Weighted cluster bounds for the t–J model on the square lattice of columnar dimers at n = 1/2

Spin-½ electrons move on an infinite two-dimensional lattice with sites A and B in each cell, and the operators c are projected so that no site is doubly occupied. Each cell's bonds, with the far end's cell offset in brackets, are of three types:
  α (dimers): A–B, with t = 1, J = 2
  β (between dimers): B–A(1,0), with t = 0.3, J = 0.18
  γ (between dimers): A–A(0,1), B–B(0,1), with t = 0.3, J = 0.18
Each site has four bonds.

  H = Σ_bonds [−t T_ij + J(S_i·S_j − (1/4) n_i n_j)],

with T_ij = Σ_σ (c†_iσ c_jσ + h.c.), n_i = n_i↑ + n_i↓ and S_i the spin at i. There are n = 1/2 electrons per site, or 1 per cell, and e is the ground-state energy per site. How well do clusters of 2 to 10 sites bound e from below?

Bounds are rounded outwards (lower ones down, upper ones up). Unless stated otherwise, gaps and percentages come from the printed numbers.

Single bonds. Sharing each site's terms equally among its bonds writes H − μ Σ n_i, with μ = −1.2, as a sum of two-site operators h.
  α, 1 per cell: h = −T_12 + 2 S_1·S_2 − 0.5 n_1 n_2 + 0.3(n_1 + n_2). With N = 0 to 2 electrons the lowest levels are 0, −0.7 and −1.4.
  β, 1 per cell: h = −0.3 T_12 + 0.18 S_1·S_2 − 0.045 n_1 n_2 + 0.3(n_1 + n_2). The levels are 0, 0 and 0.42.
  γ, 2 per cell: the same h as β.
A cell has ⟨Σ n_i⟩ = 1, so e ≥ [−1.4 + 0 + 2 × (0) − 1.2]/2 = −1.3000.

Upper bounds come from trial states. Uncorrelated sites, filled at random, have energy −127/1600. A Fermi sea with one fixed spin direction on each site (hardly any net spin) gives e ≤ −0.5338. Separate strips holding 5/6 of the bonds, in matrix-product states of bond dimension 120, give e ≤ −0.6547. A gap is the distance from a lower bound to −0.6547, relative to the energy −127/1600 + 0.6547 ≈ 0.5753 gained over the uncorrelated sites.

Anderson's clusters. Averaging a ground state over the lattice's symmetries keeps its energy and gives equivalent terms equal means. All sites are equivalent. So if a cluster operator h has the same total coefficient, for each type of term, as one cell of H − μ Σ n_i, then 2e − μ = ⟨h⟩, which is at least the lowest level λ of h over all sectors of particle number and Sᶻ. Each bound has its own best μ, and a cluster's means refer to a mixture of the lowest states of h with the right density. Several clusters (I, II, …) may share h, and then their λ add. In equal sharing, each of them counts once for every symmetric copy that it has per cell. The table gives the lower bound on e when each total is shared equally, and when the shares are optimized. Sites are named by position, so B10 is site B of cell (1,0).
row | sites | shape | bonds | largest sector | equal weights | optimized | gap | seconds
(a) | A00 B00 A01; A00 B00 A10 | path; path | 1α 1γ; 1α 1β | 6 | −0.9431 | −0.8760 | 38% | 0.1
(b) | A00 B00 B01 A10 | star | 1α 1β 1γ | 12 | −1.1316 | −0.8561 | 35% | 0.1
(c) | A00 B00 A01 B01 A10 | 4-ring, one dangling site | 2α 1β 2γ | 30 | −0.8566 | −0.7990 | 25% | 0.2
(d) | B00 A01 B01 B02 A11 | star | 1α 1β 2γ | 30 | −1.0876 | −0.7907 | 24% | 0.1
(e) | A00 B00 A01 B01 A10 B10 | 4-ring, two dangling sites | 3α 1β 2γ | 90 | −0.7962 | −0.7901 | 24% | 0.2
(f) | A00 B00 A01 B01 B02 A11 | 4-ring, two dangling sites | 2α 1β 3γ | 90 | −0.9067 | −0.7643 | 19% | 0.4
(g) | A00 B00 A01 B01 A02 B02 A11 | two 4-rings, one dangling site | 3α 1β 4γ | 210 | −0.7965 | −0.7459 | 16% | 0.5
(h) | A00 B00 A01 B01 A10 B10 A11 B11 | three 4-rings | 4α 2β 4γ | 560 | −0.7634 | −0.7617 | 19% | 0.5
(i) | B01 A10 B10 A11 B11 A12 B12 A21 | two 4-rings, two dangling sites | 3α 2β 4γ | 560 | −0.8580 | −0.7196 | 11% | 0.7
(j) | A00 B00 A01 B01 A02 B02 A10 A11 B11 | three 4-rings, one dangling site | 4α 2β 5γ | 1680 | −0.7576 | −0.7202 | 11% | 4
(k) | A00 B00 A01 B01 A02 B02 B03 A11 A12 | three 4-rings, one dangling site | 3α 2β 6γ | 1680 | −0.8842 | −0.7313 | 13% | 9
(l) | A00 B00 A01 B01 A02 B02 A10 B10 A11 B11 | four 4-rings | 5α 2β 6γ | 4200 | −0.7327 | −0.7190 | 11% | 31
(m) | B00 A01 B01 A02 B02 B03 A10 A11 B11 A12 | three 4-rings, two dangling sites | 3α 3β 6γ | 4200 | −0.9314 | −0.7267 | 13% | 34
With equal weights (b), (d), (f), (g), (i), (k) and (m) each lose to some smaller cluster. Optimized, (i) with 8 sites beats every equal-weight row. At equal size, optimized (d) beats (c) and (i) beats (h) despite having fewer bonds.

Number the sites as listed, from 1. Row (a) has bonds α 12, γ 13 in I and α 12, β 23 in II. Its optimized weights, at μ = −1.27, round to
  h on I = −0.67 T_12 − 0.6 T_13 + 1.33 S_1·S_2 + 0.36 S_1·S_3 − 0.33 n_1 n_2 − 0.09 n_1 n_3 + 0.85 n_1 + 0.67 n_2 + 0.18 n_3.
  h on II = −0.33 T_12 − 0.3 T_23 + 0.67 S_1·S_2 + 0.18 S_2·S_3 − 0.17 n_1 n_2 − 0.045 n_2 n_3 + 0.33 n_1 + 0.42 n_2 + 0.09 n_3.
With 0, 1, 2, … electrons the lowest levels are about 0.00, −0.321, −0.315, 0.26 on I; 0.00, −0.161, −0.167, 0.11 on II. The proved minima give e ≥ [−0.3212 − 0.1671 − 1.27]/2 ≥ −0.8792. A separate certificate, not shown, has less rounded coefficients, and its own minima over all particle numbers give −0.8760.

Row (e) has bonds α 12 34 56, β 25, γ 13 24. Its optimized weights, at μ = −0.921, round to
  h = −0.65 T_12 − 0.162 T_34 − 0.188 T_56 − 0.3 T_25 − 0.211 T_13 − 0.389 T_24 + 0.978 S_1·S_2 + 0.196 S_3·S_4 + 0.826 S_5·S_6 + 0.18 S_2·S_5 + 0.213 S_1·S_3 + 0.147 S_2·S_4 − 0.57 n_1 n_2 − 0.186 n_3 n_4 + 0.256 n_5 n_6 − 0.045 n_2 n_5 − 0.115 n_1 n_3 + 0.025 n_2 n_4 + 0.623 n_1 + 0.605 n_2 + 0.17 n_3 + 0.079 n_4 + 0.212 n_5 + 0.153 n_6.
The levels are about 0.00, −0.41, −0.660, −0.659, −0.659, −0.45, −0.32. The proved minimum gives e ≥ [−0.6596 − 0.921]/2 = −0.7903. A separate certificate with less rounded coefficients gives −0.7901.

Row (f) has bonds α 12 34, β 46, γ 13 24 45. Its optimized weights, at μ = −0.92, round to
  h = −0.19 T_12 − 0.81 T_34 − 0.3 T_46 − 0.13 T_13 − 0.24 T_24 − 0.23 T_45 + 0.38 S_1·S_2 + 1.62 S_3·S_4 + 0.18 S_4·S_6 + 0.17 S_1·S_3 + 0.19 S_2·S_4 − 0.08 n_1 n_2 − 0.42 n_3 n_4 − 0.045 n_4 n_6 − 0.02 n_1 n_3 − 0.07 n_4 n_5 + 0.16 n_1 + 0.15 n_2 + 0.7 n_3 + 0.85 n_4 + 0.01 n_5 − 0.03 n_6.
The levels are about 0.00, −0.37, −0.610, −0.608, −0.607, −0.51, −0.31. The proved minimum gives e ≥ [−0.6100 − 0.92]/2 = −0.7650. A separate certificate with less rounded coefficients gives −0.7643.

Row (i) has bonds α 23 45 67, β 14 58, γ 24 35 46 57. In its certificate, at μ = −0.95, h is the sum over rows of the coefficient times the average of the operators.
operators | equal share | mean at equal shares (uncertified) | optimized coefficient, rounded
T_ij on α bonds, total −1:
  T_23, T_67 | 2/3 | 0.33 | −0.11
  T_45 | 1/3 | 0.49 | −0.89
S_i·S_j on α bonds, total 2:
  S_2·S_3, S_6·S_7 | 2/3 | −0.41 | 0.01
  S_4·S_5 | 1/3 | −0.20 | 1.99
n_i n_j on α bonds, total −0.5:
  n_2 n_3, n_6 n_7 | 2/3 | 0.55 | −0.2
  n_4 n_5 | 1/3 | 0.27 | −0.3
n_i, total 1.9:
  n_1, n_8 | 1/4 | 0.04 | −0.01
  n_2, n_3, n_6, n_7 | 1/2 | 0.72 | 0.18
  n_4, n_5 | 1/4 | 0.52 | 1.73
The terms that leave no choice add −0.3(T_14 + T_58)/2 − 0.6(T_24 + T_35 + T_46 + T_57)/4 + 0.18(S_1·S_4 + S_5·S_8)/2 − 0.045(n_1 n_4 + n_5 n_8)/2 + 0.36(S_2·S_4 + S_3·S_5 + S_4·S_6 + S_5·S_7)/4 − 0.09(n_2 n_4 + n_3 n_5 + n_4 n_6 + n_5 n_7)/4.
The levels are about 0.00, −0.28, −0.488, −0.489, −0.489, −0.486, −0.482, −0.39, −0.25. The proved minimum gives e ≥ [−0.4894 − 0.95]/2 = −0.7197. A separate certificate with less rounded coefficients gives −0.7196. Equal weights let ⟨n_2⟩ exceed ⟨n_1⟩ by 0.68, and the optimum brings both to about 0.50.

Reweighting (i) gains 0.1384, or 68% of its gap at equal weights. By the unrounded bounds of separate runs, reweighting only n_i gives 96% of that gain, only S_i·S_j gives 6%, only n_i n_j gives 6% and only T_ij gives 3%. Reweighting all but n_i gives 6%, all but S_i·S_j gives 98%, all but n_i n_j gives over 99% and all but T_ij gives 98%.

The gap 0.0649 of (i) splits among the terms of H by the difference of their uncertified means:
term | coefficient per site | mean in the bound | in the best trial state | part of the gap
T_ij on α bonds | −0.5 | 0.507 | 0.509 | −0.001
T_ij on β bonds | −0.15 | 0.457 | 0.232 | 0.034
T_ij on γ bonds | −0.3 | 0.455 | 0.356 | 0.030
S_i·S_j on α bonds | 1 | −0.179 | −0.178 | 0.001
S_i·S_j on β bonds | 0.09 | −0.032 | −0.012 | 0.002
Four smaller terms, not listed, make up −0.001.

Result: −0.7190 ≤ e ≤ −0.6547, a gap of 11%. The lower bound comes from row (l), by a separate certificate that is not shown. The best mean-field energy found, −0.5338, is too high by 0.1209 to 0.1852.